Weighted clusters for the spin-1/2 ring-exchange model on the bilayer Lieb lattice, J = (1, 1, 1), K = 0.3

Spins 1/2 sit on the infinite bilayer Lieb lattice. Its 2D cell has six sites (A1, A2, B1 to B4), and B1(0,1) is B1 shifted by (0,1) cells. Each cell's eleven bonds form three symmetry classes:
class 1, J₁ = 1: A1–B1, A1–B1(0,1), A1–B3, A1–B3(−1,0), A2–B2, A2–B2(0,1), A2–B4, A2–B4(−1,0) (in a layer, making separate nets)
class 2, J₂ = 1: A1–A2 (rungs, making dimers)
class 3, J₃ = 1: B1–B2, B3–B4 (rungs, making dimers)
H = Σ J Sᵢ·Sⱼ + K Σ R counts each bond once, with K = 0.3 and ħ = 1. Each cell has a term R on the rings A1–A2–B2–B1, A1–A2–B2(0,1)–B1(0,1), A1–A2–B4(−1,0)–B3(−1,0) and A1–A2–B4–B3. It is the cyclic permutation of the four spins plus its inverse. Bound the ground-state energy per site, e.

Bounds are rounded outwards (lower ones down, upper ones up). Unless stated otherwise, gaps and percentages come from the printed numbers.

Let c₁, c₂, c₃ be the means of ⟨S·S⟩ over each class and r that of ⟨R⟩ over the rings. Then e = (4/3)c₁ + (1/6)c₂ + (1/3)c₃ + 0.2 r. One bond has S·S = −3/4, 1/4 at total spin 0, 1, with levels −0.75, 0.25. R lies between −2 and 2. Term by term, e ≥ −(11/6) × 0.75 − (2/3) × 0.6 = −1.7750.

Any state bounds e from above. These repeat a unit along the given cell vectors, perhaps with commuting or disjoint gates on top, so that interval arithmetic can evaluate them on the infinite lattice.
optimized unit | repeated by | e ≤
six unentangled spins | (1,0) (0,1) | −0.4583
one 12-site cluster | (1,0) (0,2) | −0.5788
one 12-site cluster joined by three 4-site gates | (1,1) (1,−1) | −0.6134

For Anderson's cluster bound, spread one cell's total couplings, 8 for c₁, 1 for c₂, 2 for c₃ and 1.2 for r, over the matching terms in a cluster, to make an operator W. Averaged over its symmetry copies, ⟨W⟩ = 6e in the ground state, so e ≥ λ/6 for its lowest eigenvalue λ. The weights can be tuned, and other terms added with weights that cancel over equivalent places, since neither changes that average. These are six of 46 clusters tried with tuned weights, each the best trade-off of bound and simplicity in its size range, except II, picked as a weaker contrast:
I, a square with two of its eight neighbours: A1, A2, B2, B1, B1(0,1), B2(0,1)
II, a class-3 bond with its four neighbours: B1, B2, A1, A2, A1(0,−1), A2(0,−1)
III, A1 with its five neighbours and two further sites: A1, B1, B1(0,1), B3, B3(−1,0), A2, B4, B4(−1,0)
IV, a square with seven of its eight neighbours: A1, A2, B2, B1, B3, B3(−1,0), B4, B4(−1,0), A1(0,−1), A2(0,−1), B1(0,1)
V, a square with its eight neighbours: A1, A2, B2, B1, A1(0,−1), A2(0,−1), B1(0,1), B2(0,1), B3, B4, B3(−1,0), B4(−1,0)
VI, a square with its eight neighbours and four further sites: A1, A2, B2, B1, A1(0,−1), A2(0,−1), B1(0,1), B2(0,1), A1(0,1), A2(0,1), B1(0,−1), B2(0,−1), B3, B4, B3(−1,0), B4(−1,0)

The table has certified lower bounds on e, with the number of free weights in brackets. The gap is from a row's best bound to the best trial state's energy, relative to 0.6634, that state's depth below the infinite-temperature energy 0.05.
cluster | sites | bonds by class | equal weights | tuned weights | added pair terms | added four-site terms | gap | seconds
I | 6 | 4+1+2 | −0.8489 | none free | none free | none free | 35% | <0.1
II | 6 | 4+2+1 | −0.8518 | none free | none free | none free | 36% | <0.1
III | 8 | 6+1+2 | −0.7981 | −0.7609 (2) | −0.7432 (6) | −0.7301 (25) | 18% | 0.3
IV | 11 | 9+2+3 | −0.7622 | −0.7086 (10) | −0.6879 (27) | not run | 11% | 0.8
V | 12 | 10+2+4 | −0.7305 | −0.6897 (9) | −0.6770 (16) | −0.6718 (153) | 8.8% | 19
VI | 16 | 14+3+5 | −0.7256 | −0.6771 (15) | −0.6673 (34) | not run | 8.1% | 41
On VI, tuned weights close 43% of the gap from −0.7256 and added pair terms 8.7%.

Number the sites of V from 1 to 12. Each row's terms share its weight evenly.
for | terms | equal weight | mean in a ground state of that W | tuned weight
c₁ | 1–4, 2–3 | 1.6 | −0.393 | 2.89
c₁ | 1–7, 2–8 | 1.6 | −0.227 | 1.17
c₁ | 1–9, 1–11, 2–10, 2–12 | 3.2 | −0.227 | 2.34
c₁ | 3–6, 4–5 | 1.6 | −0.327 | 1.6
c₂ | 1–2 | 0.5 | −0.027 | 0.87
c₂ | 5–6 | 0.5 | −0.428 | 0.13
c₃ | 3–4 | 0.5 | −0.112 | 1.52
c₃ | 7–8 | 0.5 | −0.573 | 0.16
c₃ | 9–10, 11–12 | 1 | −0.573 | 0.32
r | 1–2–3–4 | 0.24 | −0.736 | 0.38
r | 1–2–8–7 | 0.24 | −0.837 | 0.21
r | 1–2–10–9, 1–2–12–11 | 0.48 | −0.837 | 0.41
r | 5–6–3–4 | 0.24 | −0.906 | 0.2
Equal weights let c₁ be −0.393 on 1–4 but −0.227 on the equivalent 1–9. Tuning gives these two terms the weights 1.4 and 0.59, and both means become −0.296 in a mixture of the tuned W's lowest states. For total Sᶻ = 0, 1, 2, 3, 4, W's lowest levels are −4.1395, −4.1395, −3.9531, −3.7048, −2.9669, and no other sector goes below the least of them. With these rounded weights, interval Cholesky factorization proves W ≥ −4.1396, so e ≥ −0.6900. The table's −0.6897 comes from a separate certificate, with the weights tuned to seven decimals.

That optimum still tells apart operators that the lattice makes equivalent. Added terms equalize the sets (a), (b) and (c) in turn, each the best of up to four tried, using five of the seven further free weights.
set | added terms | mean just before its turn | weight
(a) | S·S on 3–9, 3–11, 4–10, 4–12 | −0.178 | 0.61
(a) | S·S on 7–10, 7–12, 8–9, 8–11 | −0.258 | −0.61
(b) | S·S on 1–3, 2–4 | 0.155 | −0.45
(b) | S·S on 1–8, 2–7 | 0.148 | −0.29
(b) | S·S on 1–10, 1–12, 2–9, 2–11 | 0.149 | −0.58
(b) | S·S on 3–5, 4–6 | 0.183 | 1.32
(c) | S·S on 3–7, 4–8 | −0.195 | 0.31
(c) | S·S on 9–12, 10–11 | −0.306 | −0.31
The 13 earlier weights are now 2.56, 1.1, 2.19, 2.15, 0.53, 0.47, 1.82, 0.06, 0.12, 0.25, 0.22, 0.45, 0.28. With this rounding, W ≥ −4.0725, so e ≥ −0.6788, a gain of 0.0112. With unrounded weights, the three steps bring 35%, 36% and 29% of the gain. The table's −0.6770 comes from a separate certificate, with all 16 free weights tuned to seven decimals.

The best lower bound is the table's entry for VI with added pair terms, whose certificate isn't printed. So −0.6673 ≤ e ≤ −0.6134, which is 0.1551 to 0.2090 below the unentangled state's −0.4583. Diagonalizing 18 sites with periods (1,1) (1,−2) gives an uncertified −0.6597.
uncertified mean | optimum of cluster VI | best trial state | difference × coefficient in e
c₁ | −0.3008 | −0.3008 | 0.0000
c₂ | −0.1182 | −0.1336 | −0.0026
c₃ | −0.3787 | −0.3827 | −0.0013
r | −0.6008 | −0.3129 | 0.0576
The last column adds up to 0.0537, which differs from cluster VI's gap of 0.0539 owing to rounding.

Retuning cluster V, without added terms, at other values of K gives these bounds, beside its uncertified means:
K | e ≥ | c₁ | c₂ | c₃ | r
−0.3 | −0.8286 | −0.24 | −0.50 | −0.62 | 1.10
−0.1 | −0.7017 | −0.31 | −0.39 | −0.53 | 0.74
0.1 | −0.6465 | −0.35 | −0.23 | −0.42 | 0.05
0.5 | −0.8297 | −0.20 | −0.01 | −0.42 | −1.26
0.7 | −1.0098 | −0.16 | −0.004 | −0.41 | −1.41
1.1 | −1.3992 | −0.13 | −0.02 | −0.40 | −1.49
Used as a trial state at another K, the original ground state has energy e + ((2/3)r)(K − 0.3), which can't be below that row's bound. Since e ≤ −0.6134, K = 1.1 gives r ≥ (−1.3992 + 0.6134)/(8/15) ≥ −1.474 and K = 0.1 gives r ≤ (−0.6465 + 0.6134)/(−2/15) ≤ 0.249.